Classical spins with Kitaev and compass terms on the fcc lattice, with J₁, K₁ and K₂

The infinite fcc lattice consists of the integer points (x, y, z) with x + y + z even, with metric R² = x² + y² + z². Each site has a classical unit vector S in three dimensions, and each pair of class 1 has the energy J₁ S·S′ + K₁ S_γS′_γ and each pair of class 2 has the energy K₂(n·S)(n·S′). For the separation (x, y, z) from S to S′, n is the shortest integer vector along it, and γ is the axis on which n vanishes.

class | R² | example | pairs per site
1 | 2 | (0,0,0) to (1,1,0) | 6
2 | 4 | (0,0,0) to (2,0,0) | 3

Bound the ground-state energy per site, E₀, for (J₁, K₁, K₂) = (1, 5, −3), (−1, 4, 3), (−3, 2, −3) and (2, −4, 3).

Decimal bounds are rounded outwards (lower ones down, upper ones up). Gaps come from the printed bounds.

The Luttinger–Tisza method relaxes |S| = 1 on every site to ⟨|S|²⟩ = 1 on average. The energy is then a quadratic form in Fourier modes, so E₀ ≥ min λ(k), where λ is the lowest eigenvalue of Λ = ½ Σ M e^(ik·r), summed over the separations r, with M the matrix of a bond S·MS′. Here k·r = ux + vy + wz. The nonzero upper entries are
Λ(x,x) = 2J₁(cos u cos v + cos u cos w + cos v cos w) + 2K₁ cos v cos w + K₂ cos 2u
Λ(y,y) = 2J₁(cos u cos v + cos u cos w + cos v cos w) + 2K₁ cos u cos w + K₂ cos 2v
Λ(z,z) = 2J₁(cos u cos v + cos u cos w + cos v cos w) + 2K₁ cos u cos v + K₂ cos 2w

Symmetric points of the zone, with some exact eigenvalues, are:
k₁ = (0°, 0°, 0°): 6J₁ + 2K₁ + K₂ (×3)
k₂ = (180°, 0°, 0°): K₂ − 2J₁ − 2K₁ (×2), 2K₁ + K₂ − 2J₁
k₃ = (180°, 90°, 0°): −2J₁ − 2K₁ − K₂, K₂ − 2J₁ (×2)
k₄ = (90°, 90°, 90°): −K₂ (×3)

For (1, 5, −3), the largest singular value of M is 6 in class 1 and 3 in class 2, so term by term E₀ ≥ −6·6 − 3·3 = −45.
In floating point, λ = 13, −15, −9, 3 at the symmetric points. The least found is −15, at k₂. A grid of N steps along each reciprocal period misses at most B(2π/N)²/8, where B sums bounds on Λ's second derivatives in those phases. With B = 33, the grids N = 8, 64, 8192 (refined only where needed, in interval arithmetic) each have the least λ = −15, and so prove E₀ ≥ −17.6, −15.040, −15.0001.
Collinear spins with periods (1,0,1), (1,0,−1), (0,2,0), pointing along [1,0,0] at (0,0,0); [−1,0,0] at (1,1,0), have energies per site, coupling by coupling, of (−2, −10, −3) and E = −15. So −15.0001 ≤ E₀ ≤ −15. Relative to the size of the upper bound, the gaps were 200% (terms) and 0.00067% (Luttinger–Tisza, all from the grid and rounding).

For (−1, 4, 3), the largest singular value of M is 3 in class 1 and 3 in class 2, so term by term E₀ ≥ −6·3 − 3·3 = −27.
Here λ = 5, −3, −9, −3 at the symmetric points. The least found is −9, at k₃. With B = 24, the grids N = 8, 64, 8192 each have the least λ = −9, and so prove E₀ ≥ −10.9, −9.029, −9.0001, in 0.4 s.
Collinear spins with periods (2,0,0), (0,2,0), (1,1,2), pointing along [0,0,−1] at (0,0,0), (1,0,1); [0,0,1] at (1,1,0), (0,1,1), have energies (2, −8, −3) and E = −9. So −9.0001 ≤ E₀ ≤ −9. The gaps were 200% (terms) and 0.0011% (Luttinger–Tisza, all from the grid and rounding).

For (−3, 2, −3), the largest singular value of M is 3 in class 1 and 3 in class 2, so term by term E₀ ≥ −6·3 − 3·3 = −27.
Here λ = −17, −1, 3, 3 at the symmetric points. The least found is −17, at k₁. With B = 30, the grids N = 8, 64, 8192 each have the least λ = −17, and so prove E₀ ≥ −19.4, −17.037, −17.0001.
Parallel spins along (0,0,−1) have energies (−18, 4, −3) and E = −17. So −17.0001 ≤ E₀ ≤ −17. The gaps were 59% (terms) and 0.00059% (Luttinger–Tisza, all from the grid and rounding).

For (2, −4, 3), the largest singular value of M is 2 in class 1 and 3 in class 2, so term by term E₀ ≥ −6·2 − 3·3 = −21.
Here λ = 7, −9, −1, −3 at the symmetric points. The least found is −29/3, at k = (131.8°, 0°, 0°). With B = 27, the grids N = 8, 64, 8192 have the least λ = −9.6569, −9.6604, −9.66667, and so prove E₀ ≥ −11.8, −9.693, −9.6667, in 0.5 s. The eigenvector there is linearly polarized.
Coplanar spins, optimized in the 6-site cell with periods (2,0,0), (0,2,0), (1,0,3) (directions not listed), have energies (−3.40064, −7.96877, 2.33084) and E ≤ −9.0385. So −9.6667 ≤ E₀ ≤ −9.0385. The gaps were 132% (terms) and 7.0% (Luttinger–Tisza).